A Delsarte–Yudin test of a Reed–Solomon code of length 6 and dimension 3 over GF(5) as a ground state of 1/r² on S²³

N = 125 classical particles lie on the unit sphere in ℝ²⁴, and r is the chord between two. The energy E sums 1/r² over all 7750 pairs, and E₀ is its minimum. The candidate is the values of all polynomials of degree below 3 over GF(5) at 5 fixed points, followed by the coefficient of degree 2, with each symbol replaced by a vertex of a regular simplex in ℝ⁴ centred at 0 and the whole vector normalized.

Bounds are rounded outwards (lower ones down, upper ones up). Unlike other decimals, differences from a bound (also as percentages) use its printed value, and shares of the slack are rounded so that they add up.

Words that differ in w places have the inner product 1 − (5/24)w. Any 3 symbols determine a word, so inclusion–exclusion counts its partners as 60 at w = 4, 24 at w = 5, 40 at w = 6.

With t = x·y = 1 − r²/2, a pair has f(t) = 1/(2 − 2t). The zonal polynomials of S²³ are P₁ = t, P₂ = (24t² − 1)/23, P₃ = (26t³ − 3t)/23, P₄ = (728t⁴ − 156t² + 3)/575, P₅ = (168t⁵ − 56t³ + 3t)/115, … Decimals are calculated from unrounded values, and then rounded.
t | partners n | f | P₂ | P₃ | P₄ | P₅
−1/4 | 40 | 2/5 | 1/46 | 11/736 | −5/736 | −1/2944
−1/24 | 24 | 12/25 | −1/24 | 37/6912 | 197/41472 | −349/331776
1/6 | 60 | 3/5 | −1/69 | −41/2484 | −5/3726 | 17/7452
So E/N = ½ Σ n f = 794/25. The candidate's structure factors S_k = 1 + Σ n P_k are S₁ = 0, S₂ = 0, S₃ = 1625/2208, S₄ = 30275/39744, S₅ = 116375/105984, so it's a 2-design. Any configuration's S_k are sums of squares, and for h = Σ c_k P_k,
2E/N = 125c₀ − h(1) + Σ n (f − h) + Σ_(k≥1) c_k S_k.
A bound needs h ≤ f and c₁, c₂, … ≥ 0.

Interpolating f at its own −1/4, −1/4, −1/24, −1/24, 1/6, 1/6 gives Newton coefficients 2/5, 8/25, 192/625, 4608/15625, 27648/78125, 165888/390625, and h = 0.523364 + 0.566966 P₁ + (321402/546875) P₂ + 0.571987 P₃ + (119232/284375) P₄ + (158976/546875) P₅. It proves E₀/N ≥ 31.230, and misses the candidate by (c₃S₃ + c₄S₄ + c₅S₅)/2 ≈ 0.530.

In an ideal 3-design, the 124 partners would have Σt = −1, Σt² = 101/24, Σt³ = −1. Gauss quadrature puts them at the roots of 2400t² + 552t − 77, that is at −0.3279, 0.0979, with weights 30.85, 93.15. Let h touch f nearby. The divided differences of f at −1/3, −1/3, 1/10, 1/10 are
order 0: 3/8, 3/8, 5/9, 5/9
order 1: 9/32, 5/12, 50/81
order 2: 5/16, 25/54
order 3: 25/72
Newton's products expand as
t + 1/3 = 1/3 + P₁
(t + 1/3)² = 11/72 + (2/3) P₁ + (23/24) P₂
(t + 1/3)²(t − 1/10) = 1/80 + (187/1170) P₁ + (391/720) P₂ + (23/26) P₃
So h = 25/48 + (18367/33696) P₁ + (1265/2592) P₂ + (575/1872) P₃. The slack f − h = (25/72)(t + 1/3)²(t − 1/10)²/(1 − t) is nonnegative on [−1, 1). Hence E₀/N ≥ (125c₀ − h(1))/2 = (125 × 25/48 − 67/36)/2, and
31.621 ≤ E₀/N ≤ 31.760.

These bounds differ by 0.139, which is 19% of the 0.716 saved over random positions. Of the slack, 3.4% comes from t = −1/4, 5.0% from t = −1/24, 10.0% from t = 1/6 and 81.6% from S₃. The candidate is not a ground state: numerical descent reaches a verified E/N ≤ 31.640, which is below the candidate's E/N by 0.120, or 86% of the gap. So 31.621 ≤ E₀/N ≤ 31.640.

Lower degrees give 30.7 (degree 1, contacts at −0.008) and 31.28 (degree 2, contacts at −1, 0.026).